Spin conditions in density-matrix bounds: OsS, (12e, 9o)

The bond length is set to 2.11 Å. H is the Coulomb Hamiltonian of 12 electrons in the 9 natural orbitals of a CASSCF/def2-SVP (core potential on Os) solution, averaged equally over ⁵A₁ and ³B₁, with 10 inner orbitals (6 a₁, 2 b₁, 2 b₂) kept full. This finite model is defined by its integrals in double precision, and its lower bounds say nothing about the continuum.

Orbitals (C2v labels; main atomic weights):
1 (a₁): mixed σ; Os 6s 52%, Os 5d 33%
2 (b₁): π; S 3p 68%, Os 5d 31%
3 (a₁): σ; S 3p 56%, Os 5d 41%
4 (b₂): π; S 3p 61%, Os 5d 38%
5 (a₂), 6 (a₁): Os 5dδ
7 (b₁): π*; Os 5d 68%, S 3p 31%
8 (b₂): π*; Os 5d 61%, S 3p 38%
9 (a₁): σ*; Os 6s 41%, S 3p 28%

The determinant Φ with occupations |222211110⟩ and unpaired spins up lies at −487.2085 hartree. E is H's lowest quintet eigenvalue, in millihartree (mEh) from there, and −E will be called the correlation energy. How much does each way of imposing the spin tighten the lower bound, and can the bounds order the quintet and the triplet of this H?

Energy bounds are rounded outwards (lower ones down, upper ones up). The gaps and percentages that follow come from the printed numbers.

⟨H⟩ is linear in the one- and two-electron density matrices (the moments), so its minimum under conditions that every state obeys is a lower bound, here certified in interval arithmetic. The minimizing moments are called the optimum. With annihilators a, occupations n = a†a and their total N, ⟨B†B⟩ ≥ 0 for any linear combination B of monomials aa (D), a†a† (Q) or a†a (G). For aaa (T1) or a†aa (T2), the three-electron terms cancel in ⟨B†B + BB†⟩ ≥ 0. T2′ is ⟨B†B + CC†⟩ ≥ 0, where C is of type a†aa and B adds single annihilators to it.

Full CI (270 ⁵A₁ functions) gives a state Ψ with the leading weights |222211110⟩ 0.897, |212111220⟩ 0.021, |221111121⟩ 0.018, |211211211⟩ 0.016, |212211210⟩ 0.011, |220211112⟩ 0.0093 and occupations 1.987, 1.945, 1.934, 1.952, 1.004, 1.007, 1.053, 1.045, 0.074. Ψ proves E ≤ −66.322 and is numerically exact, so a lower bound's gap to that is its own slack. The lowest singlet (¹A₁, led by |222222000⟩ 0.617, |222211110⟩ 0.112) is at most −19.7, the lowest triplet (³B₁, led by |222221100⟩ 0.794, |222212010⟩ 0.041) is at most −52.106 and the lowest septet (⁷A₁, led by |122211111⟩ 0.818, |112211211⟩ 0.046) is at most 65.1.

With only ⟨X(N − 12)⟩ = 0, for X = 1 or a†a, every spin is admitted. ⟨X(S_z − 2)⟩ = 0 admits every S ≥ 2. ⟨S²⟩ = 6 on spin-averaged moments admits mixtures, such as 3/5 triplet and 2/5 septet (3/5×2 + 2/5×12 = 6). Those trial states give 3/5×(−52.106) + 2/5×65.1 ≈ −5.2, which is above E, so this mixture does no harm. One can also fix ⟨S²⟩ together with any S_z of the quintet. In the top component, S_z = 2, which is Ψ's and has 8 ↑ and 4 ↓ electrons, ⟨S₋S₊⟩ = 6 − 2×3 = 0, so ⟨XS₊⟩ = 0 as well.

Lower bounds on E, with gaps over the correlation energy (– was not run):
imposed | moments | DQG | DQG+T1 | DQG+T1+T2′ | seconds | ⟨S²⟩ at DQG
no spin | 498 | −95.4 (44%) | −91.4 (38%) | −74.02 (12%) | 0.2/0.5/4.8 | 3.80
S², averaged | 498 | −85.57 (29%) | −82.54 (24%) | −70.54 (6.4%) | 0.2/0.4/3.6 | 6.00
S_z = 2 alone | 1,279 | −71.30 (7.5%) | −69.54 (4.9%) | – | 2.5/3.7 | 6.03
S², S_z = 0 | 1,279 | −85.44 (29%) | −82.39 (24%) | – | 1.7/4.2 | 6.00
S², S_z = 1 | 1,279 | −83.40 (26%) | −79.34 (20%) | – | 2.4/4.1 | 6.00
S², S_z = 2, S₊ | 1,279 | −71.07 (7.2%) | −69.43 (4.7%) | −66.925 (0.91%) | 2.5/4.9/25 | 6.00

The top component closes 75% of the averaged DQG gap. In a true quintet, the projection theorem gives that component's n↑, n↓ = n/2 ± 1/3 ⟨s·S⟩ for an orbital with occupation n and spin s. At the DQG optima (uncertified):
orbital | n↑, n↓ in Ψ | top component | averaged n | averaged ⟨s·S⟩ | implied n↑, n↓
1 | 0.997, 0.989 | 0.995, 0.949 | 1.760 | 0.365 | 1.002, 0.758
2 | 0.999, 0.945 | 0.999, 0.937 | 1.928 | 0.075 | 0.989, 0.939
3 | 0.964, 0.969 | 0.960, 0.964 | 1.905 | 0.040 | 0.966, 0.939
4 | 0.999, 0.952 | 0.999, 0.944 | 1.931 | 0.068 | 0.988, 0.943
5 | 0.999, 0.005 | 0.999, 0.028 | 1.163 | 1.272 | 1.006, 0.158
6 | 0.999, 0.008 | 0.999, 0.025 | 1.134 | 1.327 | 1.009, 0.125
7 | 0.999, 0.054 | 0.997, 0.064 | 1.036 | 1.406 | 0.987, 0.049
8 | 0.999, 0.046 | 0.997, 0.055 | 1.031 | 1.414 | 0.987, 0.044
9 | 0.044, 0.030 | 0.056, 0.033 | 0.113 | 0.033 | 0.068, 0.046
No quintet has n₁↑ = 1.002, n₅↑ = 1.006 or n₆↑ = 1.009.

With S_z = 2 alone, the DQG optimum breaks ⟨XS₊⟩ = 0 for X = a†₇↓a₇↑.
term of XS₊ | Ψ | that optimum
a†₁↑a†₇↓a₇↑a₁↓ | 0.000 | 0.001
a†₂↑a†₇↓a₇↑a₂↓ | 0.000 | 0.000
a†₃↑a†₇↓a₇↑a₃↓ | −0.001 | −0.001
a†₄↑a†₇↓a₇↑a₄↓ | 0.000 | 0.000
a†₅↑a†₇↓a₇↑a₅↓ | 0.000 | 0.001
a†₆↑a†₇↓a₇↑a₆↓ | 0.000 | 0.001
n₇↓ − n₇↑n₇↓ | 0.000 | 0.002
a†₇↓a†₈↑a₈↓a₇↑ | 0.000 | 0.002
a†₇↓a†₉↑a₉↓a₇↑ | 0.000 | 0.000
sum | −0.001 (0 before rounding) | 0.006

Even in the top component, the DQG optimum violates T1, for example on orbitals 1 [mixed σ], 2, 4 [π], 5 [Os 5dδ] and 7 [π*]. Take B₁ = a₄↓a₂↓a₁↓ and B₂ = a₇↓a₅↓a₂↓ (braces are anticommutators).
rounded mean of | Ψ | DQG
{B₁†, B₁} = n₁↓n₂↓n₄↓ + (1−n₁↓)(1−n₂↓)(1−n₄↓) = 1 − n₁↓ − n₂↓ − n₄↓ + n₁↓n₂↓ + n₁↓n₄↓ + n₂↓n₄↓ | 0.9157 | 0.8971
{B₂†, B₂} = n₂↓n₅↓n₇↓ + (1−n₂↓)(1−n₅↓)(1−n₇↓) | 0.0027 | 0.0003
{B₁†, B₂} = −[n₂↓ + (1−n₂↓)]a†₁↓a†₄↓a₇↓a₅↓ = −a†₁↓a†₄↓a₇↓a₅↓ | 0.0346 | 0.0575
In the last column the cross term's size exceeds the Cauchy–Schwarz limit √(0.8971×0.0003) = 0.0164. For B = B₁ − 10B₂, ⟨B†B + BB†⟩ = 0.8971 + 100×0.0003 − 20×0.0575 = −0.2229, against 0.4937 in Ψ. Alone, this 2×2 block gains next to nothing.

There too, the DQG optimum violates T2, for example on orbitals 1 [mixed σ], 4 [π], 5 [Os 5dδ] and 7, 8 [π*]. Take B₁ = a†₁↓a₈↓a₅↓ and B₂ = a†₇↓a₈↓a₄↓.
rounded mean of | Ψ | DQG
{B₁†, B₁} = (1−n₁↓)n₅↓n₈↓ + n₁↓(1−n₅↓)(1−n₈↓) = n₁↓ − n₁↓n₅↓ − n₁↓n₈↓ + n₅↓n₈↓ | 0.945 | 0.919
{B₂†, B₂} = n₄↓(1−n₇↓)n₈↓ + (1−n₄↓)n₇↓(1−n₈↓) | 0.004 | −0.001
{B₁†, B₂} = [n₈↓ + (1−n₈↓)]a†₅↓a†₇↓a₄↓a₁↓ = a†₅↓a†₇↓a₄↓a₁↓ | −0.035 | −0.058
The last column's −0.001 for B₂ is already impossible, and the cross term makes it worse. For B = B₁ + 10B₂, ⟨B†B + BB†⟩ = 0.919 − 100×0.001 − 20×0.058 = −0.341, against 0.645 in Ψ. Alone, this 2×2 block gives E ≥ −71.04, closing 0.6% of the gap.

With averaged moments, the DQG optimum violates T1, for example on orbitals 1 [mixed σ], 3 [σ] and 9 [σ*]. For B = a₉↑a₃↑a₁↓, {B†, B} = n₁↓n₃↑n₉↑ + (1−n₁↓)(1−n₃↑)(1−n₉↑) = 1 − n₁↓ − n₃↑ − n₉↑ + n₁↓n₃↑ + n₁↓n₉↑ + n₃↑n₉↑ has the mean 0.004 in the averaged Ψ, but −0.017 in that optimum.

The triplet is bounded with averaged moments and ⟨S²⟩ = 2. With the top component's bounds and the two trial energies, that encloses its height above the quintet.
conditions | triplet ≥ | at least | at most
DQG | −89.4 | −89.4 − (−66.322) = −23.078 | −52.106 − (−71.07) = 18.964
DQG+T1 | −85.9 | −85.9 − (−66.322) = −19.578 | −52.106 − (−69.43) = 17.324
DQG+T1+T2′ | −61.00 | −61.00 − (−66.322) = 5.322 | −52.106 − (−66.925) = 14.819
DQG+T1+T2′ proves that the quintet is the lower of the two in these orbitals, and the last rung pins the splitting to a width of 9.497, or 67% of the trial energies' difference.